Ground state of 27 particles with the Coulomb repulsion 1/r on a prolate spheroid

27 identical classical particles lie on the spheroid ρ² + (z/1.5)² = 1 (ρ is the distance from the z axis). Each of the 351 pairs adds v = 1/r, with r the straight-line distance. Enclose the lowest energy E₀ over all configurations.

Bounds are rounded outwards (lower ones down, upper ones up). Gaps come from the printed bounds, and shares of the gap are rounded so that they add up.

The tangent in r² at r = 2.16 gives v ≥ 0.69444 − 0.049615r² (rounded outwards). All points lie in a ball of squared radius 2.25, so Σ_pairs r² ≤ 1640.25, and E₀ ≥ 162.3. A regular 27-gon at ρ = 1 has the distances 0.232, 0.461, 0.684, 0.898, 1.099, 1.286, 1.455, 1.604, 1.732, 1.836, 1.916, 1.97, 1.997. Unrounded, they give v = 4.31, 2.17, 1.46, 1.11, 0.910, 0.778, 0.687, 0.623, 0.577, 0.545, 0.522, 0.508, 0.501, so E₀ ≤ 397.

The best of 600 numerical descents (point group C2), with its particles grouped by place on the meridian, and with distances and energies from the unrounded positions:
particles | ρ | z | azimuths φ (°) | nearest r | Σv within
1 | 0.159 | 1.481 | 132 | 0.645 | 0
2 | 0.48 to 0.56 | 1.24 to 1.32 | 253 336 | 0.65 to 0.7 | 1.432
3 | 0.69 to 0.71 | 1.06 to 1.09 | 52 117 186 | 0.7 to 0.75 | 3.356
15 | 0.88 to 1 | −0.73 to 0.73 | 0 12 34 68 83 115 145 168 197 230 245 279 301 313 336 | 0.76 to 0.85 | 78.395
3 | 0.69 to 0.71 | −1.09 to −1.06 | 127 196 261 | 0.7 to 0.75 | 3.356
2 | 0.48 to 0.56 | −1.32 to −1.24 | 60 337 | 0.65 to 0.7 | 1.432
1 | 0.159 | −1.481 | 181 | 0.645 | 0
Pairs between rows add 158.778. The total, verified and rounded up, gives E₀ ≤ 246.75.

Let K(x, x′) = Σ_m K_m(s, s′) cos m(φ − φ′), s being the place on the meridian. If each K_m is a positive semidefinite form in a few functions of s, then Σ_ij K, with i = j included, is a sum of squares. Subtracting it and sharing the one-body terms among the pairs gives E₀ ≥ 351 min [v − 2K(x, x′) + W(x) + W(x′)] with W = −K(x, x)/26. With functions adapted to the trial configuration above, a semidefinite program picks K at sampled positions, and the minimum is then bounded rigorously on small cells that cover all positions. Its dual, the relaxed optimum, is a pair distribution that no configuration need have. The table gives its (uncertified) particle count and mean z in zones cut midway between the rows above. Gaps are relative to 27a|v′(a)| = 35.4, with a = 0.763 the median nearest distance.
functions for m = 0, 1, … | relaxed optimum | lower bound | gap | seconds
5 3 2 | 0.04 at 1.48, 5.58 at 1.32, 0.69 at 0.95, 14.24 at 0.01, 0.73 at −0.96, 5.68 at −1.3, 0.04 at −1.48 | 232.1 | 41% | 6.8
7 5 4 2 1 | 1.45 at 1.47, 1.3 at 1.35, 2.54 at 0.99, 15.93 at 0.03, 3.02 at −0.98, 1.42 at −1.36, 1.34 at −1.47 | 242.28 | 13% | 5.5
10 8 6 5 4 2 1 | 0.77 at 1.45, 2.81 at 1.31, 1.8 at 1.04, 16.3 at ≈0, 1.81 at −1.04, 2.81 at −1.32, 0.7 at −1.45 | 246.07 | 1.9% | 7.5
13 11 10 9 8 6 5 3 2 | 0.83 at 1.47, 2.52 at 1.3, 2.57 at 1.02, 15.13 at ≈0, 2.68 at −1.02, 2.44 at −1.3, 0.83 at −1.47 | 246.51 | 0.68% | 17
13 12 12 11 9 8 7 5 4 2 1 | 0.85 at 1.47, 2.35 at 1.3, 2.74 at 1.03, 15.04 at ≈0, 2.84 at −1.03, 2.32 at −1.3, 0.86 at −1.47 | 246.51 | 0.68% | 15

Of the best kernel's gap of 0.24 (with shares from unrounded values), 21% is the trial's Σ_ij K, led by m = 2 (6%), m = 3 (4%) and m = 1 (4%). Passing from sampled positions to whole cells loses 38%, and the rest is pairs above the minimum.

The number n of particles with |z| < 1.5 cos(9π/32) ≈ 0.952 is 15 in the trial and 16.03 in the best kernel's relaxed optimum. Adding up the table's zones by their means would give 15.04, but the cut runs through a zone. Once n is fixed, pairs with two, one or no particles there can have separate minima. For n = 15 a new kernel gives 105 × 0.70236 + 180 × 0.70236 + 66 × 0.70231 ≥ 246.52. One more kernel is made for n = 0 to 14 together and one for n = 16 to 27 together (39 s in all), and each n takes the best bound from any kernel, the earlier ones included:
n | E, at least
0 to 9 | 246.53
10 to 24 | 246.52
25 to 27 | 246.53
No value of n is ruled out. In all, 246.52 ≤ E₀ ≤ 246.75, a gap of 0.65% against the tangent's 239%.